Handy–Bessis bounds for the potential 4/r + 0.25r + r² (four dimensions, ℓ = 0)

A particle in four dimensions has H = ½p² + V(r), with V = 4/r + 0.25r + r² and ħ = m = 1. Its angular momentum is ℓ = 0. Bound the lowest level of this sector, E₀.

Bounds, including derived ones, are rounded outwards (lower ones down, upper ones up). Widths and widening factors come from the printed numbers.

The reduced radial function u obeys −0.5u″ + Uu = Eu, with U = 0.375r⁻² + 4r⁻¹ + 0.25r + r², and vanishes at the origin like r^(3/2). The lowest state has no node, so μₜ = ∫rᵗ Gu dr, with G = r^(3/2), are the moments of a positive measure. For a test function Gh, (H − E)Gh = GR with
  R = −0.5h″ − 1.5r⁻¹h′ + (r² + 0.25r + 4r⁻¹ − E)h.
At E = E₀, ∫GRu dr = 0. Taking h = rᵗ gives
  μₜ₊₂ + 0.25μₜ₊₁ − Eμₜ + 4μₜ₋₁ − 0.5t(t + 2)μₜ₋₂ = 0
With μ₀ = 1, in terms of E, μ₁ and μ₋₁,
  μ₂ = E − 0.25μ₁ − 4μ₋₁
  μ₃ = (−64 − 4E + μ₁ + 16Eμ₁ + 40μ₋₁)/16
  μ₄ = (320 + 4E + 64E² − 257μ₁ − 32Eμ₁ − 40μ₋₁ − 256Eμ₋₁)/64
  μ₅ = (−320 − 2052E − 128E² + 2433μ₁ + 48Eμ₁ + 256E²μ₁ + 4136μ₋₁ + 896Eμ₋₁)/256

Their Hankel matrix must be positive, also when weighted by r⁻¹. For instance,
  μ₂ − μ₁² = E − 0.25μ₁ − 4μ₋₁ − μ₁² ≥ 0
  μ₁μ₃ − μ₂² = −E² − 4μ₁ + 0.25Eμ₁ + 8Eμ₋₁ + Eμ₁² + 0.5μ₁μ₋₁ − 16μ₋₁² ≥ 0
Where that fails, some h has R > 0, which the integral above forbids at E₀. At E = 5.8,
  h = r² − 6r + 10
  h′ = 2r − 6
  h″ = 2
  R = r⁴ − 5.75r³ + 2.7r² + 41.3r − 86 + 49r⁻¹
R is positive for r > 0, with minimum 0.15 at r ≈ 1.34. As h > 0 too, the local energy E + R/h exceeds E, and E₀ > 5.8 (Barta).
At E = 7.2,
  h = r⁴ − 9r³ + 28r² − 32r + 6.53
  h′ = 4r³ − 27r² + 56r − 32
  h″ = 12r² − 54r + 56
  R = r⁶ − 8.75r⁵ + 18.55r⁴ + 43.8r³ − 251.07r² + 411.5325r − 287.016 + 74.12r⁻¹
R is positive for r > 0, with minimum 0.029 at r ≈ 2.01. Here h changes sign at r ≈ 0.257 and 2.52. Kept only where h < 0, so that hR < 0, the test function is a trial state of energy below E, so E₀ < 7.2.
The table has the best bounds found as more moments are used, each with an exactly checked h. Diagonalization guides the search for E. The interval's width is relative to the first excitation energy in this sector, E₁ − E₀ ≈ 2.66.

moments up to | matrix size | E₀ | width | seconds
r² | 2 | ≥ 5.0 | — | 0.02
r⁴ | 3 | ≥ 6.0 | — | 0.02
r⁶ | 4 | [6.1, 7.08] | 0.37 | 0.03
r⁸ | 5 | [6.54, 7.00] | 0.17 | 0.03
r¹⁰ | 6 | [6.637, 6.74] | 0.039 | 0.04
r¹² | 7 | [6.660, 6.6796] | 0.0074 | 0.04
r¹⁴ | 8 | [6.6738, 6.6795] | 0.0021 | 0.05
r¹⁶ | 9 | [6.6745, 6.6757] | 4.5×10⁻⁴ | 0.07
r²⁰ | 11 | [6.675099, 6.675142] | 1.6×10⁻⁵ | 0.09
r²⁴ | 13 | [6.6751062, 6.67510712] | 3.5×10⁻⁷ | 0.1
r²⁸ | 15 | [6.67510669, 6.67510674] | 1.9×10⁻⁸ | 0.2

With moments up to r¹⁰: leaving out the matrix weighted by r⁻¹ widens the interval to [5.8, 10.6], by a factor of 47. Any positive factor may multiply both the measure and the test function, which changes the recursion. With moments up to r¹⁰, and factors scaled to the diagonalized state's size:

factor | E₀ | width
exp(−0.6r) | [6.628, 6.687] | 0.022
exp(−1.4r) | [6.665, 6.705] | 0.015
exp(−4r) | [6.667, 6.698] | 0.012
exp(−0.2r²) | [6.660, 6.6775] | 0.0066
exp(−0.4r²) | [6.6743, 6.6762] | 7.1×10⁻⁴
exp(−r²) | ≤ 6.6765 | —

With the factor exp(−0.4r²),
  R = −0.5h″ + (0.8r − 1.5r⁻¹)h′ + (0.68r² + 0.25r + 1.6 + 4r⁻¹ − E)h
  0.68μₜ₊₂ + 0.25μₜ₊₁ + [0.8(t + 2) − E]μₜ + 4μₜ₋₁ − 0.5t(t + 2)μₜ₋₂ = 0
At E = 6.64,
  h = r⁴ − 5.3r³ + 6r² + 4r + 2.3
  h′ = 4r³ − 15.9r² + 12r + 4
  h″ = 12r² − 31.8r + 12
  R = 0.68r⁶ − 3.354r⁵ + 0.915r⁴ + 22.212r³ − 51.276r² + 47.365r − 19.592 + 3.2r⁻¹
R is positive for r > 0, with minimum 0.029 at r ≈ 1.28. Also h > 0, so E₀ > 6.64.
At E = 6.684,
  h = r⁶ − 7r⁵ + 10r⁴ + 23.2r³ − 36r² − 47.5r − 17.7
  h′ = 6r⁵ − 35r⁴ + 40r³ + 69.6r² − 72r − 47.5
  h″ = 30r⁴ − 140r³ + 120r² + 139.2r − 72
  R = 0.68r⁸ − 4.51r⁷ + 4.766r⁶ + 29.864r⁵ − 89.52r⁴ + 58.9312r³ + 74.313r² − 118.935r + 43.9868 + 0.45r⁻¹
R is positive for r > 0, with minimum 0.024 at r ≈ 1.02. Here h changes sign at r ≈ 3.25, so E₀ < 6.684.

moments up to | E₀ with this factor | width | seconds
r² | ≥ 6.1 | — | 0.01
r⁴ | [6.1, 6.84] | 0.28 | 0.02
r⁶ | [6.647, 6.83] | 0.069 | 0.03
r⁸ | [6.661, 6.682] | 0.0079 | 0.03
r¹⁰ | [6.6743, 6.6762] | 7.1×10⁻⁴ | 0.03
r¹² | [6.675057, 6.67517] | 4.2×10⁻⁵ | 0.05
r¹⁴ | [6.675097, 6.6751084] | 4.3×10⁻⁶ | 0.05
r¹⁶ | [6.67510666, 6.6751077] | 3.9×10⁻⁷ | 0.07
r²⁰ | [6.67510672, 6.67510673] | 3.8×10⁻⁹ | 0.1

E₀ is concave in the coefficient of r in V, with slope ⟨r⟩. The same method gives E₀ ≥ 6.5287222 at 0.15 and E₀ ≥ 6.8201434 at 0.35. The chords to E₀ ≤ 6.67510673 at 0.25 put ⟨r⟩ in [1.450, 1.464], and diagonalization gives 1.457.

Let E* be the lowest level for ℓ = 1. With test functions r^(5/2) exp(−0.4r²) h,
  R = −0.5h″ + (0.8r − 2.5r⁻¹)h′ + (0.68r² + 0.25r + 2.4 + 4r⁻¹ − E)h
  0.68μₜ₊₂ + 0.25μₜ₊₁ + [0.8(t + 3) − E]μₜ + 4μₜ₋₁ − 0.5t(t + 4)μₜ₋₂ = 0
  μ₂ = (−240 + 100E − 25μ₁ − 400μ₋₁)/68
  μ₃ = (−21200 − 2500E − 21135μ₁ + 6800Eμ₁ + 27000μ₋₁)/4624
  μ₄ = (9832400 − 4289500E + 680000E² − 641225μ₁ − 340000Eμ₁ + 10205000μ₋₁ − 2720000Eμ₋₁)/314432
At E = 7.43,
  h = r⁴ − 3r³ − 9r² + 24r + 18.8
  h′ = 4r³ − 9r² − 18r + 24
  h″ = 12r² − 18r − 18
  R = 0.68r⁶ − 1.79r⁵ − 8.7r⁴ + 25.96r³ + 21.654r² − 101.32r + 55.436 + 15.2r⁻¹
R is positive for r > 0, with minimum 0.033 at r ≈ 1.49. Also h > 0, so E* > 7.43.
At E = 7.6,
  h = r⁴ − 14r³ + 67r² − 109r + 16
  h′ = 4r³ − 42r² + 134r − 109
  h″ = 12r² − 84r + 134
  R = 0.68r⁶ − 9.27r⁵ + 40.06r⁴ − 14.17r³ − 329.57r² + 898.6r − 921.2 + 336.5r⁻¹
R is positive for r > 0, with minimum 0.28 at r ≈ 2.10. Here h changes sign at r ≈ 0.162 and 3.23, so E* < 7.6.
Moments up to r²⁰ put E* in [7.51551301, 7.51551302], and E* − E₀ in [0.84040628, 0.84040630].